Two-sided Dirac bounds for a quark with scalar confinement

In the continuum in three dimensions (ħ = c = 1, unit mass), the radial Dirac equations are G′ + κG/r = (1 + S + E − V)F and F′ − κF/r = (1 + S − E + V)G, with V = −0.3/r and S = 2r. The less singular solution is taken at r = 0. Bound the lowest level above −1 for κ = −1, κ = −2 and κ = 1. Errors are relative to E.

Bounds are rounded outwards (lower ones down, upper ones up). Errors come from the printed numbers.

Eliminating F shows that Q = ∫[(G′ + κG/r)²/(1 + S + E − V) + (1 + S − E + V)G²] dr vanishes on an eigenfunction. Its denominator is positive for E > −1, as V ≤ S. Completing the square with any guess y(r) for −F/G gives Q ≥ ∫(1 + y²)(L − E)G² dr, where L = V + ((1 + S)(1 − y²) + y′ − 2κy/r)/(1 + y²). So E ≥ inf L. Since Q falls as E rises, any G with Q < 0 at a trial energy puts a level below it (Talman's minimax). Averages are taken in G². From a simple start, and with coefficients from convex optimization, each step adds the term that does best and can be rounded and proved in interval arithmetic, with near ties going to the shorter formula. A few of the others, picked by rank, are compared with it, using unrounded and uncertified optima. The tables give L at a few radii, the lower bound's error, and the time to round and prove it. Errors are measured from the middle of a validated node count's interval.

Take κ = −1.
1. With y = 0.4, L = V + (0.84(1 + S) + 0.8/r)/1.16 ≥ 2.22, tightest at r ≈ 0.52.
2. Adding e^(−r) removes 99% of the error. That gain would be 97% as large with r e^(−0.5r) and 46% with r/(0.01 + r²). With y = 0.676 − 0.5194e^(−r), y′ + 2y/r = 1.352/r + 0.5194(r − 2)e^(−r)/r and L ≥ 2.4934, tightest at r ≈ 0.22 and 0.76.
3. Adding r/√(1 + r²) removes 65% of the error. That gain would be 73% as large with r e^(−0.5r) and 1.9% with 1/(0.5 + r). With y = 0.8 − 0.646e^(−r) − 0.10497r/√(1 + r²), y′ + 2y/r = 1.6/r + 0.646(r − 2)e^(−r)/r − 0.10497(3 + 2r²)/(1 + r²)^(3/2) and L ≥ 2.4957, tightest at r ≈ 0.30 and 0.97.
A node count gives 2.49694 < E < 2.49695.
step | L(0.1) | L(0.34) | L(0.62) | L(0.96) | L(1) | error | time
1 | 4.77 | 2.36 | 2.25 | 2.52 | 2.56 | 11% | 10 ms
2 | 2.5059 | 2.4947 | 2.4941 | 2.4962 | 2.4976 | 0.14% | 0.1 s
3 | 2.5001 | 2.4959 | 2.4969 | 2.4958 | 2.4958 | 0.050% | 0.2 s
G = r e^(−2.3r) has ⟨V + S⟩ = 1413/2300 ≈ 0.61435 and ⟨2.3²/(3.574 + S − V)⟩ ≈ 0.95908, whose sum is below 1.574, so E ≤ 2.574 (3.1%). G = r e^(−4.1√(r² + 1)) has ⟨V + S⟩ ≈ 0.647383 and ⟨(4.1r/√(1 + r²))²/(3.5048 + S − V)⟩ ≈ 0.857315, whose sum is below 1.5048, so E ≤ 2.5048 (0.31%). The Schrödinger equation gives about 3.531, rest mass included, which these bounds exclude even without the node count.

Take κ = −2.
1. With y = 0.4, L = V + (0.84(1 + S) + 1.6/r)/1.16 ≥ 3.22, tightest at r ≈ 0.86.
2. Adding r/√(4 + r²) removes 96% of the error. That gain would be 99% as large with 1/(2 + r). With y = 0.14 + 0.583r/√(4 + r²), y′ + 4y/r = 0.56/r + 2.332(5 + r²)/(4 + r²)^(3/2) and L ≥ 3.4251, tightest at r ≈ 0.68 and 1.6.
3. Adding r/√(0.25 + r²) removes 89% of the error. That gain would be 95% as large with r/(0.04 + r²). With y = 0.0797 + 0.543r/√(4 + r²) + 0.08483r/√(0.25 + r²), y′ + 4y/r = 0.3188/r + 2.172(5 + r²)/(4 + r²)^(3/2) + 0.16966(5 + 16r²)/(1 + 4r²)^(3/2) and L ≥ 3.4336, tightest at r ≈ 0.64 and 1.2.
A node count gives 3.43466 < E < 3.43467.
step | L(0.3) | L(0.6) | L(0.91) | L(1.3) | L(2) | error | time
1 | 4.76 | 3.39 | 3.23 | 3.44 | 4.16 | 6.2% | 10 ms
2 | 3.584 | 3.4269 | 3.4295 | 3.4285 | 3.4383 | 0.28% | 90 ms
3 | 3.4372 | 3.4337 | 3.4343 | 3.4338 | 3.4708 | 0.031% | 0.2 s
G = r² e^(−2.6r) has ⟨V + S⟩ = 1993/1300 ≈ 1.53308 and ⟨2.6²/(4.531 + S − V)⟩ ≈ 0.99700, whose sum is below 2.531, so E ≤ 3.531 (2.8%). G = r² e^(−6.14√(r² + 4)) has ⟨V + S⟩ ≈ 1.457786 and ⟨(6.14r/√(4 + r²))²/(4.4359 + S − V)⟩ ≈ 0.978027, whose sum is below 2.4359, so E ≤ 3.4359 (0.036%).

Take κ = 1.
1. With y = −0.4, L = V + (0.84(1 + S) + 0.8/r)/1.16 ≥ 2.22, tightest at r ≈ 0.52.
2. Adding r/(0.2 + r) removes 99% of the error. That gain would be 94% as large with e^(−2r). With y = −4.36 + 5.18r/(0.2 + r), y′ − 2y/r = 8.72/r − 25.9(1 + 10r)/(1 + 5r)² and L ≥ 3.493, tightest at r ≈ 0.40 and 1.0.
3. Adding r/(0.04 + r²) removes 63% of the error. That gain would be 74% as large with e^(−10r). With y = −5.57 + 6.42r/(0.2 + r) + 0.1824r/(0.04 + r²), y′ − 2y/r = 11.14/r − 32.1(1 + 10r)/(1 + 5r)² − 4.56(1 + 75r²)/(1 + 25r²)² and L ≥ 3.505, tightest at r ≈ 0.49 and 1.1.
A node count gives 3.51197 < E < 3.51198.
step | L(0.2) | L(0.47) | L(0.82) | L(1.2) | L(2) | error | time
1 | 2.96 | 2.23 | 2.39 | 2.79 | 3.82 | 37% | 10 ms
2 | 3.627 | 3.496 | 3.498 | 3.499 | 3.643 | 0.54% | 0.1 s
3 | 3.5570 | 3.5052 | 3.5084 | 3.5073 | 3.6012 | 0.20% | 0.4 s
G = r² e^(−2.7r) has ⟨V + S⟩ = 7813/5400 ≈ 1.44685 and ⟨(3/r − 2.7)²/(4.577 + S − V)⟩ ≈ 1.12943, whose sum is below 2.577, so E ≤ 3.577 (1.9%). G = r² e^(−4.41√(r² + 1.44)) has ⟨V + S⟩ ≈ 1.432252 and ⟨(3/r − 4.41r/√(1.44 + r²))²/(4.5209 + S − V)⟩ ≈ 1.088561, whose sum is below 2.5209, so E ≤ 3.5209 (0.25%).

Without the node counts, the best bounds above put E(−2) − E(−1) between 0.928 and 0.941, and E(1) − E(−2) between 0.069 and 0.088, which fixes the sign of this spin–orbit splitting.